Quantum bond vibrations in the cation of phenalenyl, C₁₃H₉⁺

In a Su–Schrieffer–Heeger model without Coulomb terms, 12 π electrons in all, each of spin ½, move on 13 carbon atoms, bonded along 1–2–3–4–5–6–7–8–9–10–11–12–1, 3–13–7, 11–13. The one-electron matrix h has −t on each of the 15 bonds, and each t is the coordinate of its own untruncated oscillator, with the potential (t − 1)²/κ and the quantum ω. In units of an unstrained bond's hopping, κ = 0.5 and ω = 0.1. Enclose the ground energy E, counted from the free oscillators' zero-point energy.

Bounds are rounded outwards (lower ones down, upper ones up), and both terms of a bond's energy are rounded so as to lower it. The tables' gaps come from the printed numbers.

At t = 1, det(x + h) = x(x − 1)³(x + 1)³(x² − 3)²(x² − 6). The occupied Hückel levels are −2.449, −1.732, −1.732, −1.000, −1.000, −1.000, which before rounding give −17.827. A Lewis structure that doubles 1–12, 3–13, 4–5, 6–7, 8–9, 10–11, at t = 1.5, gives E ≤ −6·2.5 = −15.

At any geometry the electrons' energy is at least −tr|X| − μ, with X = h − μ, and tr|X| ≤ tr(A + XA⁻¹X)/2 for every matrix A > 0. That is quadratic in the t's, so H lies above a set of softened harmonic oscillators. For μ = 0 and a diagonal A, each atom adds −A/2. A bond gains −ct², with c the mean of 1/A on its two atoms, and its ground energy is −c/(1 − κc) + (ω/2)(√(1 − κc) − 1).
A = 2, as in McClelland's bound, gives E ≥ −13·1 − 15(0.6667 + 0.0067) = −23.101. Better, take A = 1.9 on the nine atoms with two bonds and 2.3 on the four atoms with three bonds:
six bonds of type 2–2: c = 10/19, 1 − κc = 14/19, energy −0.7143 − 0.0071
six bonds of type 2–3: c = 210/437, 1 − κc = 332/437, energy −0.6326 − 0.0065
three bonds of type 3–3: c = 10/23, 1 − κc = 18/23, energy −0.5556 − 0.0058
So E ≥ −(9·1.9 + 4·2.3)/2 − 6·0.7214 − 6·0.6391 − 3·0.5614 = −22.9972.

From above, relaxing the bonds to t = 1 + κp, with p the bond order, moves the levels to −3.14, −2.26, −2.26, −1.32, −1.30, −1.30, at an elastic cost of 2.679. From the unrounded levels, that determinant gives E ≤ −20.505, and mixing in states with one phonon and one electron–hole pair gives E ≤ −20.545 (30 ms). The unrounded levels' HOMO–LUMO gap goes from 1.000 to 1.304. The tables give upper minus lower bound relative to the upper bound's gain over Hückel, here 2.718. The choice A = |X|, with μ at the Fermi level, makes the inequality exact at one geometry. At the relaxed one its diagonal is 1.79, 1.71, 2.07, 1.71, 1.79, 1.71, 2.07, 1.71, 1.79, 1.71, 2.07, 1.71, 2.00. The first two rows are worked above, and each later bound is a separate certificate with a full matrix A.
A | E ≥ | gap
a number | −23.101 | 94%
by number of bonds | −22.9972 | 90%
|X| with every t ≈ 1.30 | −20.687 | 5.2%
|X| at the relaxed geometry | −20.670 | 4.6%
optimized (60 ms) | −20.661 | 4.3%

At the relaxed geometry the comparison potential touches the true one and is convex, so for classical nuclei that geometry is the global minimum (to 10⁻⁶ in energy). The optimized A leaves frequencies of 0.71, 0.72, 0.72, 0.75, 0.75, 0.77, 0.80, 0.80, 0.81, 0.84, 0.84, 0.84, 0.86, 0.86, 0.87 times ω. Against the determinant it loses 0.156, 1.3% of that in the potential's minimum and 98.7% in zero-point energy, while the phonon admixture gains 0.040. Uncertified:
bonds | Hückel p | relaxed t | mean t in the lower bound
1–2, 1–12, 4–5, 5–6, 8–9, 9–10 | 0.67 | 1.34 | 1.33
2–3, 3–4, 6–7, 7–8, 10–11, 11–12 | 0.55 | 1.27 | 1.27
3–13, 7–13, 11–13 | 0.53 | 1.26 | 1.26

one change | range of relaxed t | E ≥, relaxed A | E ≥, optimized A | E ≤ | gap
ω = 0.03 | as above | −20.555 | −20.553 | −20.518 | 1.3%
ω = 0.3 | as above | −20.999 | −20.959 | −20.615 | 12%
ω = 0.5 | as above | −21.328 | −21.245 | −20.673 | 20%
ω = 1 | as above | −22.149 | −21.918 | −20.788 | 38%
κ = 0.1 | 1.05 to 1.07 | −18.400 | −18.398 | −18.372 | 4.8%
κ = 0.2 | 1.11 to 1.13 | −18.970 | −18.967 | −18.917 | 4.6%
κ = 0.3 | 1.16 to 1.20 | −19.538 | −19.533 | −19.460 | 4.5%
κ = 1.2 | 1.64 to 1.81 | −24.611 | −24.580 | −24.329 | 3.9%
κ = 1.5 | 1.79 to 2.01 | unstable | −26.257 | −25.947 | 3.8%